The best order of 9 unequal screened charges in a linear harmonic trap

9 classical particles move on the x axis: 5 of kind A (charge q = 1, trap energy 0.5x²), 1 of kind B (charge q = 6, trap energy 0.5x²) and 3 of kind C (charge q = 9, trap energy 0.5x²). A pair at distance r adds qq′ exp(−r)/r. Find the order in the ground state, and enclose its energy E₀.

Bounds, including the cost of other orders, are rounded outwards (lower ones down, upper ones up), and the closest rival's energy down and its slack up. Percentages come from the printed bounds.

Clusters first. Write each trap energy as kx²/2. The k total 9, so Lagrange's identity bounds the trap energy below by Σ_pairs kk′r²/18, and each pair can be minimized alone.
pair | number | energy | best r | minimum
AA | 10 | (1/18)r² + exp(−r)/r | 1.658 | 0.2676
AB | 5 | (1/18)r² + 6 exp(−r)/r | 2.496 | 0.5442
AC | 15 | (1/18)r² + 9 exp(−r)/r | 2.713 | 0.6290
BC | 3 | (1/18)r² + 54 exp(−r)/r | 3.768 | 1.1198
CC | 3 | (1/18)r² + 81 exp(−r)/r | 4.027 | 1.2595
So E₀ ≥ 21.96. The sum of a triple's three such pair energies has the minimum (certified as below) AAA 1.011 (×10), AAB 1.597 (×10), AAC 1.775 (×30), BAC 2.507 (×15), CAC 2.725 (×15), CBC 4.799 (×3), CCC 5.452 (×1). Each pair lies in 7 triples, and dividing the total by 7 gives E₀ ≥ 25.37. The 126 clusters of 4, divided by 21, give 28.97. The 126 clusters of 5, divided by 35, give 32.64.

In a fixed order each pair energy is convex in x′ − x, so it lies above its tangent at trial positions, a constant force qq′ e⁻ʳ(1 + r)/r². The particles then decouple. With G the net force on one from the others, minimizing kx²/2 − Gx gives E ≥ E_trial − Σ (kx − G)²/(2k) for that whole order. Take CBAAAAACC at −4.31, −2.12, −1.04, −0.54, −0.06, 0.42, 0.92, 2.16, 4.56. For each later particle, a row gives the distance, the pair energy and the force on that particle.
C₁ | 2.19, 2.76, 4.02 | 3.27, 0.105, 0.137 | 3.77, 0.055, 0.07 | 4.25, 0.03, 0.037 | 4.73, 0.017, 0.02 | 5.23, 0.009, 0.011 | 6.47, 0.019, 0.022 | 8.87, 0.001, 0.001
B₂ | 1.08, 1.887, 3.634 | 1.58, 0.782, 1.277 | 2.06, 0.371, 0.551 | 2.54, 0.186, 0.26 | 3.04, 0.094, 0.125 | 4.28, 0.175, 0.215 | 6.68, 0.01, 0.012
A₃ | 0.5, 1.213, 3.639 | 0.98, 0.383, 0.774 | 1.46, 0.159, 0.268 | 1.96, 0.072, 0.109 | 3.2, 0.115, 0.15 | 5.6, 0.006, 0.007
A₄ | 0.48, 1.289, 3.975 | 0.96, 0.399, 0.814 | 1.46, 0.159, 0.268 | 2.7, 0.224, 0.307 | 5.1, 0.011, 0.013
A₅ | 0.48, 1.289, 3.975 | 0.98, 0.383, 0.774 | 2.22, 0.44, 0.639 | 4.62, 0.019, 0.023
A₆ | 0.5, 1.213, 3.639 | 1.74, 0.908, 1.43 | 4.14, 0.035, 0.043
A₇ | 1.24, 2.1, 3.794 | 3.64, 0.065, 0.083
C₈ | 2.4, 3.062, 4.337
particle | G | kx | slack
C₁ | −4.318 | −4.31 | 3.2×10⁻⁵
B₂ | −2.054 | −2.12 | 0.0022
A₃ | −1.176 | −1.04 | 0.0092
A₄ | −0.391 | −0.54 | 0.011
A₅ | −0.074 | −0.06 | 9.8×10⁻⁵
A₆ | 0.225 | 0.42 | 0.019
A₇ | 1.049 | 0.92 | 0.0083
C₈ | 2.22 | 2.16 | 0.0018
C₉ | 4.519 | 4.56 | 0.00084
The rows' pair energies sum to 2.996 + 3.505 + 1.948 + 2.082 + 2.131 + 2.156 + 2.165 + 3.062, and the trap adds 25.465. The minimum for CBAAAAACC is therefore in [45.457, 45.510].

trial for CBAAAAACC | lower | upper | gap/E₀
equal spacing 1.1 from −4.4, matched to the equilibrium | −2712 | 86 | 6100%
equilibrium rounded to 0.1 | 39.6 | 45.7 | 13%
equilibrium rounded to 0.01 | 45.457 | 45.510 | 0.12%
equilibrium rounded to 0.001 | 45.50855 | 45.50870 | 0.00033%
Measured from the final upper bound, the cluster bounds leave 52%, 44%, 36% and 28%.

The closest rival, BCAAAAACC, taken at −4.41, −2.25, −1.01, −0.5, −0.02, 0.45, 0.96, 2.2, 4.59, has the unbalanced forces 0.025, −0.09, 0.11, 0.031, −0.197, 0.198, −0.049, −0.039, 0.001, so it can't go below its energy less its slack, 46.955 − 0.052 = 46.903. Certifying all 252 orders (up to reflection) at their equilibria, in interval arithmetic, took 0.5 s. The table has the lowest 14 and the highest two.
rank | order | spacings | E, at least
1 | CBAAAAACC | 2.19, 1.07, 0.51, 0.48, 0.48, 0.51, 1.24, 2.39 | 45.50868
2 | BCAAAAACC | 2.16, 1.25, 0.51, 0.48, 0.48, 0.51, 1.24, 2.39 | 46.95
3 | CABAAAACC | 1.60, 1.03, 0.99, 0.49, 0.48, 0.50, 1.24, 2.38 | 47.26
4 | CACAAAABC | 1.62, 1.19, 1.14, 0.49, 0.48, 0.50, 1.07, 2.18 | 47.86
5 | CAABAAACC | 1.56, 0.57, 0.95, 0.95, 0.49, 0.51, 1.24, 2.37 | 48.43
6 | CAAAAABCC | 1.55, 0.55, 0.49, 0.47, 0.48, 0.95, 1.85, 2.33 | 49.04
7 | CAAABAACC | 1.55, 0.55, 0.51, 0.92, 0.94, 0.52, 1.25, 2.36 | 49.05
8 | CAAAABACC | 1.55, 0.55, 0.49, 0.48, 0.92, 0.99, 1.29, 2.35 | 49.21
9 | BCAAAACAC | 2.14, 1.24, 0.50, 0.48, 0.49, 1.14, 1.18, 1.62 | 49.36
10 | CAACAAABC | 1.57, 0.57, 1.10, 1.10, 0.49, 0.50, 1.07, 2.17 | 49.37
11 | BACAAAACC | 1.40, 1.17, 1.14, 0.49, 0.48, 0.50, 1.24, 2.38 | 49.51
12 | CAAAAACBC | 1.55, 0.55, 0.49, 0.47, 0.48, 1.11, 1.85, 2.12 | 49.63
13 | CABAAACAC | 1.59, 1.02, 0.98, 0.49, 0.49, 1.14, 1.18, 1.62 | 49.77
14 | CAAACAABC | 1.55, 0.55, 0.51, 1.07, 1.09, 0.52, 1.08, 2.15 | 50.10
251 | AAABCCCAA | 0.58, 0.49, 0.84, 1.60, 1.80, 1.84, 1.01, 0.58 | 82.11
252 | AAACCCBAA | 0.58, 0.50, 0.97, 1.80, 1.80, 1.64, 0.87, 0.57 | 82.68
The first equilibrium's energy is at most 45.50869. So 45.50868 ≤ E₀ ≤ 45.50869, and the ground state is CBAAAAACC. Any inequivalent order costs at least 1.4 more, about 3.1% of E₀.